Casimir bounds for Fe₁₁ as an 11-site fragment of the body-centred cubic lattice

All 11 sites are Fe³⁺ (s = 5/2). H = Σ J Sᵢ·Sⱼ over 12 bonds (model values, cm⁻¹):
J = 30 on 1–3, 1–4, 2–5, 2–6, 3–7, 4–7, 4–8, 5–8, 5–9, 6–9, 8–10, 8–11
Bound E₀, the lowest of its 3.6×10⁸ energies, by splitting H into solvable pieces.

Bounds are rounded outwards (lower ones down, upper ones up). Gaps, the slack and its shares come from the printed numbers.

If H is a sum of pieces, E₀ is at least the sum of their lowest eigenvalues. S(A) sums the spins on the sites A, so S(A)² = Σ s(s+1) + 2Σ Sᵢ·Sⱼ. Two such spins of sizes a and b, coupled to c (written a ⊗ b → c), have S(A)·S(B) = [c(c+1) − a(a+1) − b(b+1)]/2. Images are under the 16 symmetries generated by (2 9), (1 2)(3 6)(4 5)(7 9) and (10 11).

Minimizing each bond, E₀ ≥ −12×30×(5/2)×(5/2 + 1) = −3150. That would need S₈·S(4,5,10,11) = −4×8.75 = −35, below its minimum −27.5.

A star is a site with some of its neighbours. A linear program shares the couplings among stars:
  30 S₈·S(4,5,10,11) ≥ −30×(5/2)×(10 + 1) = −825
  30 S₁·S(3,4) ≥ −30×(5/2)×(5 + 1) = −450; likewise S₂·S(5,6), S₇·S(3,4) and S₉·S(5,6)
So E₀ ≥ −825 − 4×450 = −2625. Bicliques such as S(1,7)·S(3,4) gain nothing.

Any state's mean energy bounds E₀ from above. A collinear state with 3, 4, 5, 6, 10, 11 down satisfies every bond and gives −12×187.5 = −2250. In a coupled state Sᵢ acts as gᵢS(A) (projection theorem), with g = 1 at first. Joining A to B adds the energy K times the product S(A)·S(B), where K = Σ J gᵢgⱼ over the bonds between them:
  Align S(1,7) to 5: g = 1/2.
  Align S(2,9) to 5: g = 1/2.
  Align S(4,10,11) to 15/2: g = 1/3.
  S(1,7) with S₃, 5 ⊗ 5/2 → 5/2: product (8.75 − 30 − 8.75)/2 = −15, K = 2×30×(1/2) = 30, energy −450; g scales by (30 − 15)/8.75 = 12/7 and −5/7.
  S(1,3,7) with S(4,10,11), 5/2 ⊗ 15/2 → 5: product (30 − 8.75 − 63.75)/2 = −21.25, K = 2×30×(1/3)×(6/7) = 120/7, energy −2550/7; g scales by (8.75 − 21.25)/30 = −5/12 and 17/12.
  S(1,3,4,7,10,11) with S₅, 5 ⊗ 5/2 → 15/2: product (63.75 − 30 − 8.75)/2 = 12.5, K = 0, energy 0; g scales by (30 + 12.5)/63.75 = 2/3 and 1/3.
  S(1,3,4,5,7,10,11) with S₈, 15/2 ⊗ 5/2 → 5: product (30 − 63.75 − 8.75)/2 = −21.25, K = 3×30×(17/54) + 30×(1/3) = 115/3, energy −9775/12; g scales by (63.75 − 21.25)/30 = 17/12 and −5/12.
  S(1,3,4,5,7,8,10,11) with S₆, 5 ⊗ 5/2 → 15/2: product (63.75 − 30 − 8.75)/2 = 12.5, K = 0, energy 0; g scales by (30 + 12.5)/63.75 = 2/3 and 1/3.
  S(1,3…8,10,11) with S(2,9), 15/2 ⊗ 5 → 5/2: product (8.75 − 63.75 − 30)/2 = −42.5, K = 2×30×(17/54)×(1/2) + 2×30×(1/3)×(1/2) = 175/9, energy −14875/18.
So E₀ ≤ −450 − 2550/7 − 9775/12 − 14875/18 < −2455.2, with S = 5/2.

method | certified E₀ | relative gap to −2539.8
12 bonds | ≥ −3150.0 | 24%
+ 25 stars | ≥ −2625.0 | 3.4%
+ 2 bicliques | ≥ −2625.0 | 3.4%
+ mixtures of S(A)², S(B)², S(A)·S(B) on pairs, ≤ 6 connected sites, stars or bicliques (<0.1 s) | ≥ −2625.0 | 3.4%
SDP, ⟨O†O⟩ ≥ 0 for O linear in the spins (18 moments, <0.1 s) | ≥ −3150.1 | 24%
SDP, O quadratic (326 moments, 0.3 s) | ≥ −2543.5 | 0.15%
collinear | ≤ −2250.0 | 11%
coupled | ≤ −2455.2 | 3.3%
matrix-product state (80 multiplets kept, S = 5/2, 2 s) | ≤ −2539.8 | 0

Uncertified ⟨Sᵢ·Sⱼ⟩, averaged over images, in the matrix-product state (coupled state in brackets): −7.41 (−7.29) on 1–3, −7.12 (−6.38) on 1–4, −6.23 (−6.89) on 4–8, −7.03 (−6.69) on 8–10. The last split's slack, −2539.8 + 2625 = 85.2, divides among its pieces by how far their means in that state (from unrounded correlations) exceed their minima:
piece | mean | minimum | share with images
30 S₁·S(3,4) | −436 | −450 | 66%
30 S₈·S(4,5,10,11) | −796 | −825 | 34%